Three lower bounds compared for a particle on the 3-sphere

A particle on the unit 3-sphere has H = −∇² + V with V = cos θ + cos³θ (ħ²/2m = 1), where θ is the angle from a pole. E₀ is its lowest energy. Bound E₀ by a solvable potential, by a factorization and by Temple's inequality.

Bounds are rounded outwards (lower ones down, upper ones up), and energy variances are rounded up. Gaps, percentages and ratios of misses come from the rounded numbers as printed.

The ground state has no node, so work among functions of θ alone. Here ∇²ψ = ψ″ + 2ψ′ cot θ, with weight sin²θ. With c = cos θ ∈ [−1, 1], V = c³ + c.

Without V, level n is n(n + 2). Since
  V + 2 = c³ + c + 2 = (c + 1)[(c − 1/2)² + 7/4] ≥ 0
min–max gives E₀ ≥ −2.

For real W(θ), integrating ‖ψ′ + Wψ‖² by parts gives H = A†A + U, with A = d/dθ + W and U = V + div W − W², where div W = W′ + 2W cot θ. As A†A ≥ 0, E₀ ≥ inf U, and a number lies under U if the difference can be written with no negative term. With W = a sin θ, U = c³ + a²c² + (3a + 1)c − a², and inf U is largest near a = −0.530. For W = −(11/20) sin θ,
  div W = −33c/20 and W² = 121/400 − 121c²/400
  U = c³ + 121c²/400 − 13c/20 − 121/400
  U + 23/50 = c³ + 121c²/400 − 13c/20 + 63/400 = (c − 3/8)²(c + 421/400) + (243/25600 − c/800) ≥ 0
so E₀ ≥ −23/50 = −0.46.

Let E₁ be the next level in this sector. Without V, level n is n(n + 2). Since
  V + 2 = c³ + c + 2 = (c + 1)[(c − 1/2)² + 7/4] ≥ 0
min–max gives E₁ ≥ 3 − 2 = 1. If E₁ ≥ ρ, then (H − E₀)(H − ρ) ≥ 0, so a state of mean energy η < ρ and variance σ² gives Temple's bounds η − σ²/(ρ − η) ≤ E₀ ≤ η.

For ψ = 1 − c/2 + c²/8, Hψ = c⁵/8 − c⁴/2 + 9c³/8 + c²/2 − c/2 − 1/4. Averaging over the normalized measure, ⟨cⁿ⁺²⟩/⟨cⁿ⟩ = (n + 1)/(n + 4) and odd moments vanish, so ⟨c²⟩ = 1/4, ⟨c⁴⟩ = 1/8, ⟨c⁶⟩ = 5/64, ⟨c⁸⟩ = 7/128 and ⟨c¹⁰⟩ = 21/512. Then
  ‖ψ‖² = ⟨c⁴/64 − c³/8 + c²/2 − c + 1⟩ = 1/512 + 1/8 + 1 = 577/512
  (ψ, Hψ) = ⟨c⁷/64 − c⁶/8 + 33c⁵/64 − c⁴ + 13c³/16 + 23c²/32 − 3c/8 − 1/4⟩ = −5/512 − 1/8 + 23/128 − 1/4 = −105/512
  ‖Hψ‖² = ⟨c¹⁰/64 − c⁹/8 + 17c⁸/32 − c⁷ + 41c⁶/64 + 25c⁵/16 − 5c⁴/8 − 17c³/16 + c/4 + 1/16⟩ = 21/32768 + 119/4096 + 205/4096 − 5/64 + 1/16 = 2101/32768
so η = (−105/512)/(577/512) = −105/577 and σ² = (2101/32768)/(577/512) − (105/577)² < 0.0238. Thus E₀ ≥ −105/577 − 0.0238/(1 + 105/577) > −0.2022.

So −0.2022 ≤ E₀ ≤ −0.1819, a gap of 1.1% of the zero-point energy (1.82). Numerically (uncertified) E₀ ≈ −0.18355. On the same scale the lower bounds −2.0000, −0.4600 and −0.2022 miss it by 100%, 15% and 1.0%, and the upper by 0.091%. Here Temple's inequality comes 0.27645/0.01865 ≈ 15 times closer than the factorization.